Ground-state conditions on ⟨Z⟩ for the spin-1/2 XXZ model in a field on the Lieb lattice, Δ = −0.25, h = 0.8

Spins 1/2 with Pauli matrices X, Y, Z sit on the infinite Lieb lattice (a square lattice with an extra site on every bond). Its 2D cell has three sites (A, B1, B2), and B1(0,1) is B1 shifted by (0,1) cells. Each cell's four bonds are equivalent, with J = 1: A–B1, A–B1(0,1), A–B2, A–B2(1,0).
H = Σ J (XᵢXⱼ + YᵢYⱼ + Δ ZᵢZⱼ) − h Σ Zᵢ counts each bond once, with Δ = −0.25 and h = 0.8. Bound m(A), the mean of ⟨Z⟩ over the A sites, from both sides, for every periodic state that has the least energy per site, e.

Bounds and ranges are rounded outwards (lower ends down, upper ends up). Widths and percentages come from the printed numbers.

Let t be the mean of ⟨XX + YY⟩ over the bonds, z that of ⟨ZZ⟩ over the bonds and m(A), m(B) those of ⟨Z⟩ over each letter's sites. Then e = (4/3)t − (1/3)z − (4/15)m(A) − (8/15)m(B). Averaged over spin rotations about z, a bond has ⟨XX⟩ = ⟨YY⟩ = t/2. A ground state is stationary, ⟨[H, O]⟩ = 0 for any local O. It is also stable, ⟨P†[H, P]⟩ ≥ 0, as no local operator P can lower its energy (Bratteli–Kishimoto–Robinson). Both conditions are linear in the state, so they survive averaging over symmetries.

Call A site 0 and its neighbours B1, B2, B1(0,1), B2(1,0) sites 1 to 4. Then
  [H, X₀]/2i = −0.8 Y₀ − 0.25 Y₀Z₁ − 0.25 Y₀Z₂ − 0.25 Y₀Z₃ − 0.25 Y₀Z₄ − Z₀Y₁ − Z₀Y₂ − Z₀Y₃ − Z₀Y₄
  [H, Y₀]/2i = 0.8 X₀ + 0.25 X₀Z₁ + 0.25 X₀Z₂ + 0.25 X₀Z₃ + 0.25 X₀Z₄ + Z₀X₁ + Z₀X₂ + Z₀X₃ + Z₀X₄
For P = aX₀ + ibY₀, stability reads a²(0.8 m(A) + z − 2t) + 2ab(−0.8 − m(B)) + b²(0.8 m(A) + z − 2t) ≥ 0 for all real a and b. In particular a = ±b gives 1.6 m(A) + 2z − 4t − 1.6 − 2m(B) ≥ 0 and 1.6 m(A) + 2z − 4t + 1.6 + 2m(B) ≥ 0.
Stationarity of Y₀X₁, with equivalent strings merged and A(0,−1) as site 5, is
  m(A) − m(B) + 0.5 ⟨X₀X₁Z₂⟩ + 0.25 ⟨X₀X₁Z₃⟩ − 0.25 ⟨Y₀Y₁Z₅⟩ − ⟨Y₀Z₁Y₅⟩ + 2⟨Z₀X₁X₂⟩ + ⟨Z₀X₁X₃⟩ = 0.

Any state bounds e from above. These repeat a unit along the given cell vectors, perhaps with commuting or disjoint gates on top, so that interval arithmetic can evaluate them on the infinite lattice.
optimized unit | repeated by | e ≤
three unentangled spins | (1,0) (0,1) | −1.5015
three spins with 4 commuting gates exp(−iθSᶻSᶻ), one a bond, in local axes | (1,0) (0,1) | −1.5713
one 12-site cluster | (2,0) (0,2) | −1.5634
one 12-site cluster joined by three 4-site gates | (2,0) (1,−2) | −1.5876

The matrix ⟨P†Q⟩ over any list of operators is positive semidefinite in every state. A ground state averaged over symmetries keeps its energy, so entries can be equated under translations and 8 point operations, and many vanish or coincide by spin symmetries and time reversal. Optimizing over the remaining entries, or moments, is a semidefinite program, whose dual certificate is verified in interval arithmetic. Lists are centred on A and B1, with 1 included, and reach is the sum of an operator's sites' distances from the centre, in bonds. This positivity uses X, Y, Z to reach 5 (147+123); H's own bond strings to reach 5 (60+42); other Pauli strings on bonds to reach 5 (120+84); products of spins two steps apart to reach 2 (90+63). Stability uses X, Y, Z to reach 4 (87+93); bond strings to reach 1 (36+18). The equations come from those short products O of two listed operators whose commutator needs no new moment. Each row minimizes and maximizes m(A), and also e where no trial energy is assumed.
row | constraints | moments | equations | m(A) | width, of the possible 2 | e | seconds for m(A)
1 | positivity, and e at most the unentangled state's | 1056 | 0 | −0.216 to 0.638 | 43% | ≥ −1.6209 | 5
2 | positivity, and e at most the best trial state's | 1056 | 0 | −0.010 to 0.447 | 23% | ≥ −1.6209 | 5
3 | positivity and stationarity, with no trial state | 1056 | 34 | −1.000 to 1.000 | 100% | −1.6193 to 1.7459 | 3
4 | row 3, and stability for P on one site | 1056 | 34 | −0.613 to 1.000 | 81% | −1.6193 to −0.5012 | 5
5 | row 3, and stability for sums of one-site operators | 1082 | 36 | −0.394 to 0.735 | 56% | −1.6193 to −0.7022 | 6
6 | row 5, with bond strings in those sums | 1310 | 78 | −0.073 to 0.695 | 38% | −1.6193 to −1.1840 | 9
7 | row 6 without stationarity | 1310 | 0 | −0.077 to 0.697 | 39% | −1.6209 to −1.1721 | 8
8 | row 6, and e at most the best trial state's | 1310 | 78 | 0.115 to 0.339 | 11% | ≥ −1.6193 | 8
9 | row 8 with longer lists | 3549 | 249 | 0.147 to 0.317 | 8.5% | ≥ −1.6105 | 86

Row 9 takes X, Y, Z to reach 6 (183+195); H's own bond strings to reach 7 (96+96); three-spin products on connected triples to reach 3 (270+189) for positivity and X, Y, Z to reach 6 (183+195); bond strings to reach 3 (72+72) for stability. The trial energy alone (row 2) leaves a window of 0.457, stability and stationarity alone (row 6) leave 0.768, and together (row 8) they leave 0.224. With no wavefunction at all, the conditions prove e ≤ −1.1840, which is weaker than even the unentangled state.

The rows' certificates aren't printed. Row 9 gives the best lower bound on e, and a trial state the best upper one. So −1.6105 ≤ e ≤ −1.5876, which is 0.0861 to 0.1090 below the unentangled state's −1.5015. Diagonalizing 12 sites with periods (2,0) (0,2) gives an uncertified −1.6378, which the lower bound rules out for the infinite lattice.
The result is 0.147 ≤ m(A) ≤ 0.317, from row 9. The unentangled state has 0.333, which is ruled out, and the best trial state has 0.240. Row 8 also bounds other symmetry-averaged means:
mean | proved range
t | −1.083 to −0.907
z | −0.179 to 0.049
m(B) | 0.286 to 0.537
XX on A–A(1,0) (2 steps apart) | 0.353 to 0.465
XX on A–B1(1,0) (3 steps apart) | −0.460 to −0.246
XX on A–B1(0,−1) (3 steps apart) | −0.478 to −0.220

At other fields, row 6 needs no trial state to give:
h | m(A) | e | width of e's range, relative to its lower end
0.2 | −0.292 to 0.537 | −1.4793 to −0.6009 | 59%
0.4 | −0.203 to 0.612 | −1.5081 to −0.8049 | 47%
0.6 | −0.140 to 0.645 | −1.5552 to −1.0032 | 35%
1 | 0.024 to 0.744 | −1.6988 to −1.3585 | 20%
1.2 | 0.135 to 0.796 | −1.7933 to −1.5373 | 14%
1.6 | 0.401 to 0.920 | −2.0290 to −1.9333 | 4.7%